The order of the low levels of Be₂H⁷⁺ (isosceles triangle with apex angle 90°, R = 0.8 bohr)

Two electrons move in the continuum around fixed nuclei: Be(1) and H are each a distance R from Be(2), at an angle of 90°, where R = 0.8. In atomic units Ĥ = h₁ + h₂ + 1/r₁₂, with h = −∇²/2 − 4/r_Be(1) − 4/r_Be(2) − 1/r_H. Energies omit the nuclear repulsion, 4/0.8 + 16/0.8 + 4/1.131 ≈ 28.54. The point group is Cs, with Be(1) at (0.45, 0, 0), Be(2) at (−0.33, −0.16, 0) and H at (−0.49, 0.63, 0). Levels are numbered 1¹A′, 2¹A′, … in each sector. How much of their order can be proved?

Bounds are rounded outwards (lower ones down, upper ones up). Gaps come from the printed numbers.

The states of h below −2.03 are counted by the eigenvalues above 1 of its Birman–Schwinger kernel. Expanding that in 1950 Sturmians, with a bound on the rest, shows that eigenvalue number 30 is at most 0.963, so there are only 29: 19×a′ + 10×a″. Gaussian orbitals |i⟩ approximate those, and 5×a′ + 2×a″ more allow for correlation. Bounds on their residuals prove h ≥ Σ eᵢ|i⟩⟨i| − 2.03(1 − P), where P projects on all 36. These are the main ones used below, with their radius about the centre of charge, their mean inverse distance from each kind of centre (which shows where they sit) and their e:

orbital | √⟨r²⟩ | ⟨1/r_Be(1)⟩ | ⟨1/r_Be(2)⟩ | ⟨1/r_H⟩ | e
1a′ | 0.508 | 2.51 | 2.86 | 1.13 | −15.253
2a′ | 0.606 | 2.99 | 2.65 | 1.05 | −12.303
3a′ | 0.873 | 1.20 | 1.38 | 1.66 | −7.460
1a″ | 0.889 | 1.27 | 1.32 | 0.96 | −6.991
4a′ | 1.2 | 1.01 | 1.18 | 0.89 | −5.852
5a′ | 1.1 | 1.29 | 1.30 | 0.95 | −5.131

Without repulsion a configuration has its bare energy, the sum of its e. A state with an electron outside P is only known to lie above −15.253 − 2.03 = −17.283, a ceiling on every bound from these orbitals. Bazley's projection restores part of the repulsion: by Cauchy–Schwarz, 1/r₁₂ is at least the operator that is (Q r₁₂ Q)⁻¹ on a set Q of configurations and 0 elsewhere, so that replacement lowers every level. Here Q holds all 1296 products, and the true Ĥ in the same space gives upper bounds (20 s). Each gap is relative to the level's distance below the one-electron ion at −15.240.

level | leading configuration (uncertified) | its bare energy | lower | upper | gap
1¹A′ | (1a′)² 98% | −15.253 − 15.253 = −30.506 | −28.677 | −28.543 | 1.0%
1³A′ | 1a′ 2a′ over 99% | −15.253 − 12.303 = −27.556 | −26.347 | −26.296 | 0.46%
2¹A′ | 1a′ 2a′ 98% | −15.253 − 12.303 = −27.556 | −25.295 | −25.018 | 2.8%
3¹A′ | (2a′)² 96% | −12.303 − 12.303 = −24.606 | −22.855 | −22.643 | 2.9%
2³A′ | 1a′ 3a′ 99% | −15.253 − 7.460 = −22.713 | −21.612 | −21.572 | 0.63%
4¹A′ | 1a′ 3a′ 98% | −15.253 − 7.460 = −22.713 | −21.441 | −21.345 | 1.6%
1³A″ | 1a′ 1a″ 99% | −15.253 − 6.991 = −22.244 | −21.134 | −21.092 | 0.72%
1¹A″ | 1a′ 1a″ 98% | −15.253 − 6.991 = −22.244 | −20.967 | −20.877 | 1.6%
3³A′ | 1a′ 4a′ 99% | −15.253 − 5.852 = −21.105 | −20.207 | −20.176 | 0.63%
5¹A′ | 1a′ 4a′ 97% | −15.253 − 5.852 = −21.105 | −20.096 | −20.023 | 1.5%
4³A′ | 1a′ 5a′ 78% | −15.253 − 5.131 = −20.384 | −19.389 | −19.326 | 1.5%

The same calculation puts every other level at −19.317 or above, so exactly 6·1 + 5·3 = 21 states lie lower, counting each level's spin and spatial degeneracy. The proved order is 1¹A′ < 1³A′ < 2¹A′ < 3¹A′ < 2³A′ < 4¹A′ < 1³A″ < 1¹A″ < 3³A′ < 5¹A′ < 4³A′.

Separate Temple–Lehmann bounds with correlated Gaussians narrow 1¹A′ to [−28.550658, −28.550452], 1³A′ to [−26.2989105, −26.2988180] and 1³A″ to [−21.09728, −21.09598].

Where one configuration makes up at least half of both a triplet and a singlet of the same symmetry, the best of these enclosures test Hund's rule. The means are those of the pure configuration in each spin:

configuration | levels | ⟨r₁₂⟩ | ⟨1/r₁₂⟩ | singlet − triplet | lower level
1a′ 2a′ | 1³A′, 2¹A′ | 0.902, 0.517 | 1.24, 2.63 | [1.0038180, 1.2809105] | triplet
1a′ 3a′ | 2³A′, 4¹A′ | 1.00, 0.902 | 1.16, 1.43 | [0.131, 0.267] | triplet
1a′ 1a″ | 1³A″, 1¹A″ | 0.999, 0.895 | 1.17, 1.44 | [0.12898, 0.22028] | triplet
1a′ 4a′ | 3³A′, 5¹A′ | 1.24, 1.21 | 0.941, 1.13 | [0.080, 0.184] | triplet